Interstitial ordering on the pyrochlore lattice, with V₁, V₂, V₃, V₃′ and V₄

The infinite pyrochlore lattice has sites (0,0,0), (1,1,0), (1,0,1), (0,1,1), repeated with periods (2,2,0), (2,0,2) and (0,2,2), with metric R² = x² + y² + z². Each site has an occupation n = 0 or 1, and H = Σ V nᵢnⱼ, counting each pair once, with couplings labelled by symmetry class. The particles model guest atoms in the octahedral sites of a spinel framework, ignoring any lower symmetry of the host.

class | R² | example | pairs per site
1 | 2 | (0,0,0) to (1,1,0) | 3
2 | 6 | (0,0,0) to (2,−1,1) | 6
3 | 8 | (0,0,0) to (−2,2,0), no site at its midpoint | 3
3′ | 8 | (0,0,0) to (2,2,0), a site at its midpoint | 3
4 | 10 | (0,0,0) to (−3,1,0) | 6

Bound the least energy per site E₀ at each filling θ from 0 to 1/2, for (V₁, V₂, V₃, V₃′, V₄) = (−20, 4, 3, −4, 4) and (20, 3, 2, −3, 3).

With spatial averages θ = ⟨n⟩ and P = ⟨nᵢnⱼ⟩, the energy per site is E = 3V₁P₁ + 6V₂P₂ + 3V₃P₃ + 3V₃′P₃′ + 6V₄P₄. An inequality that holds in every state of a small cluster can be averaged over all the cluster's symmetry images. That makes it a linear constraint on these moments in any configuration, periodic or not. Below, a, b, c, … are the values on a cluster's sites, in order, and brackets give the classes of their pairs. Coexisting domains of two structures attain the chord between their points (θ, E). Kanamori's method proves a chord to be E₀ by writing E minus the chord as a sum of nonnegative terms.

For (−20, 4, 3, −4, 4), E = −60P₁ + 24P₂ + 9P₃ − 12P₃′ + 24P₄. A search of periodic cells suggests these structures, with moments (θ, P₁, P₂, P₃, P₃′, P₄):
I: the empty lattice; (0, 0, 0, 0, 0, 0); E = 0
II: particles only where x + y − z ≡ 0 mod 8 (8-site cell); (3/8, 1/4, 1/8, 1/8, 1/4, 0); E = −111/8
III: particles only at (0,0,0), (1,1,0), (3,3,0), (1,0,1), (0,1,1), (0,2,2), (1,2,3), (0,3,3), with periods (2,0,2), (2,4,−2), (−2,4,2) (16-site cell); (1/2, 3/8, 1/4, 1/6, 1/3, 1/8); E = −16

On the triangle a (−1,−1,0), b (0,0,0), c (1,0,1) [ab, bc in class 1; ac in 2], the integer N = a−b+c has ⟨N⟩ = θ and ⟨N²⟩ = 3θ − 4P₁ + 2P₂, so N(N−1) ≥ 0 gives L₁ = θ − 2P₁ + P₂ ≥ 0.
On the triangle a (3,−1,0), b (0,0,0), c (1,0,1) [bc in 1; ac in 2; ab in 4], (a+b−c)(a+b−c−1) ≥ 0 gives L₂ = θ − P₁ − P₂ + P₄ ≥ 0.
On (0,0,0), (2,2,0), (2,0,2) [bc in 3; ab, ac in 3′], (b+c−a)(b+c−a−1) ≥ 0 gives L₃ = θ + P₃ − 2P₃′ ≥ 0.
On the regular tetrahedron a (0,0,0), b (2,2,0), c (2,0,2), d (0,2,2) [bc, bd, cd in 3; ab, ac, ad in 3′], N = b+c+d−a has ⟨N⟩ = 2θ and ⟨N²⟩ = 4θ + 6P₃ − 6P₃′, so N(N−1) ≥ 0 gives L₄ = θ + 3P₃ − 3P₃′ ≥ 0.
Chord I–II is exact, as E + 37θ = 28L₁ + 4L₂ + 3L₃ + 2L₄ + 20P₄ ≥ 0.
On the tetrahedron a (0,1,1), b (0,0,0), c (3,−1,0), d (3,2,1) [ab in 1; bc, cd, da in 4], one of a = b, b ≠ c, c ≠ d, d ≠ a must fail. Their failure rates obey (2θ − 2P₁) + 3(1 − 2θ + 2P₄) ≥ 1, or L₅ = 1 − 2θ − P₁ + 3P₄ ≥ 0.
Chord II–III is exact, as E − (−17θ − 15/2) = (51/2)L₁ + (3/2)L₂ + 3L₃ + 2L₄ + (15/2)L₅ ≥ 0.

So at chemical potential μ the ground state has θ = 3/8 for −37 < μ < −17. A linear program at fixed θ also bounds E₀, starting from the range that the one-site moment leaves each term alone (Fréchet's inequalities). The table gives its bound at the θ of II and III as larger clusters are admitted, and the worst gap there, relative to the 49/4 by which III beats a random arrangement with the same θ, which has E = −15/4.

θ | 3/8 | 1/2 | gap
each term alone (Fréchet) | −27 | −36 | 163%
plus L on ≤ 3 sites | −57/4 | −19 | 24%
plus L on ≤ 4 sites | −111/8 | −16 | 0

For (20, 3, 2, −3, 3), E = 60P₁ + 18P₂ + 6P₃ − 9P₃′ + 18P₄. The candidates are:
I: θ = 0, E = 0
IV: particles only at (0,1,1), with periods (2,0,2), (0,2,2), (2,2,−4) (8-site cell); (1/8, 0, 0, 1/24, 1/12, 0); E = −1/2
V: particles only where x + y − z ≡ 2 mod 4 (4-site cell); (1/4, 0, 0, 1/4, 1/4, 0); E = −3/4
VI: particles only at (1,1,0), (1,5,0), (0,1,1), with periods (2,0,2), (0,2,2), (2,2,−4) (8-site cell); (3/8, 1/12, 1/12, 7/24, 1/3, 1/12); E = 27/4
VII: particles only where x ≡ 0 mod 2 (4-site cell); (1/2, 1/6, 1/6, 1/2, 1/2, 1/6); E = 29/2

Chord I–IV is exact, as E + 4θ = 3L₃ + L₄ + 60P₁ + 18P₂ + 18P₄ ≥ 0.
On a (0,0,0), b (1,1,0), c (2,2,0), d (3,3,0), e (1,0,1), f (0,1,1), g (3,2,1), k (2,3,1), l (2,0,2), m (3,1,2), o (0,2,2), p (1,3,2), r (3,0,3), s (2,1,3), t (1,2,3), u (0,3,3), add these lines, whose means follow the arrows:
  2(a + d + r + u) − (b + c + e + f + g + k + l + m + o + p + s + t) → −4θ
  bc + be + bf + cg + ck + ef + el + fo + gk + gm + kp + lm + ls + ms + op + ot + pt + st − (ab + ae + af + cd + dg + dk + lr + mr + ou + pu + rs + tu) → 6P₁
  bg + bk + bl + bo + ce + cf + cm + cp + em + eo + es + fl + fp + ft + gl + gp + gs + km + ko + kt + lt + mt + os + ps → 24P₂
  bm + bp + cl + co + eg + et + fk + fs + gt + ks + lo + mp → 12P₃
  −(ac + al + ao + bd + dm + dp + er + fu + gr + ku + rt + su) → −12P₃′
  bs + bt + cs + ct + ek + ep + fg + fm + go + kl + lp + mo → 12P₄
Over 2¹⁶ states the least sum is −1, so L₆ = 1 − 4θ + 6P₁ + 24P₂ + 12P₃ − 12P₃′ + 12P₄ ≥ 0.
Chord IV–V is exact, as E − (−2θ − 1/4) = 3L₃ + (1/4)L₆ + (117/2)P₁ + 12P₂ + 15P₄ ≥ 0.
On the tetrahedron a (3,−1,0), b (2,2,0), c (1,0,1), d (4,1,1) [ac, ad, bc, bd in 2; ab, cd in 4], N = a+b+c+d has ⟨N⟩ = 4θ and ⟨N²⟩ = 4θ + 8P₂ + 4P₄, so (N−1)(N−2) ≥ 0 gives L₇ = 1 − 4θ + 4P₂ + 2P₄ ≥ 0.
On the tetrahedron a (0,0,0), b (−3,1,0), c (−3,0,1), d (0,1,1) [ad, bc in 1; ab, ac, bd, cd in 4], N = a+b+c+d has ⟨N⟩ = 4θ and ⟨N²⟩ = 4θ + 4P₁ + 8P₄, so (N−1)(N−2) ≥ 0 gives L₈ = 1 − 4θ + 2P₁ + 4P₄ ≥ 0.
On the regular tetrahedron a (0,0,0), b (1,1,0), c (1,0,1), d (0,1,1) [all pairs in class 1], N = a+b+c+d has ⟨N⟩ = 4θ and ⟨N²⟩ = 4θ + 12P₁, so (N−1)(N−2) ≥ 0 gives L₉ = 1 − 4θ + 6P₁ ≥ 0.
On the sites of L₆, add:
  2(a + d + r + u) − 3(b + c + e + f + g + k + l + m + o + p + s + t) → −28θ
  2(bc + el + fo + gm + kp + st) + be + bf + cg + ck + ef + gk + lm + ls + ms + op + ot + pt − (ab + ae + af + cd + dg + dk + lr + mr + ou + pu + rs + tu) → 12P₁
  bg + bk + bl + bo + ce + cf + cm + cp + em + eo + es + fl + fp + ft + gl + gp + gs + km + ko + kt + lt + mt + os + ps → 24P₂
  bm + bp + cl + co + eg + et + fk + fs + gt + ks + lo + mp → 12P₃
  −(ac + al + ao + bd + dm + dp + er + fu + gr + ku + rt + su) → −12P₃′
  bs + bt + cs + ct + ek + ep + fg + fm + go + kl + lp + mo → 12P₄
Over 2¹⁶ states the least sum is −7, so L₁₀ = 7 − 28θ + 12P₁ + 24P₂ + 12P₃ − 12P₃′ + 12P₄ ≥ 0.
Chord V–VI is exact, as E − (60θ − 63/4) = 3L₃ + 3L₇ + (9/4)L₈ + (35/4)L₉ + (1/4)L₁₀ ≥ 0.
On the sites of L₆, add:
  3(a + d + r + u) − 4(b + c + e + f + g + k + l + m + o + p + s + t) → −36θ
  2(bc + el + fo + gm + kp + st) + be + bf + cg + ck + ef + gk + lm + ls + ms + op + ot + pt − (ab + ae + af + cd + dg + dk + lr + mr + ou + pu + rs + tu) → 12P₁
  bg + bk + bl + bo + ce + cf + cm + cp + em + eo + es + fl + fp + ft + gl + gp + gs + km + ko + kt + lt + mt + os + ps → 24P₂
  bm + bp + cl + co + eg + et + fk + fs + gt + ks + lo + mp → 12P₃
  −(ac + al + ao + bd + dm + dp + er + fu + gr + ku + rt + su) → −12P₃′
  bs + bt + cs + ct + ek + ep + fg + fm + go + kl + lp + mo → 12P₄
Over 2¹⁶ states the least sum is −10, so L₁₁ = 5 − 18θ + 6P₁ + 12P₂ + 6P₃ − 6P₃′ + 6P₄ ≥ 0.
Chord VI–VII is exact, as E − (62θ − 33/2) = 3L₃ + 3L₇ + (9/4)L₈ + (35/4)L₉ + (1/2)L₁₁ ≥ 0.
So θ = 1/8 for −4 < μ < −2, θ = 1/4 for −2 < μ < 60 and θ = 3/8 for 60 < μ < 62. At θ = 1/2 the linear program's bound, with Fréchet's inequalities always kept, drops from 29/2 to 27/2 without L₈, 27/4 without L₉ and 57/4 without L₁₁. No other single L matters there.

The searches whose results were kept took 2 s.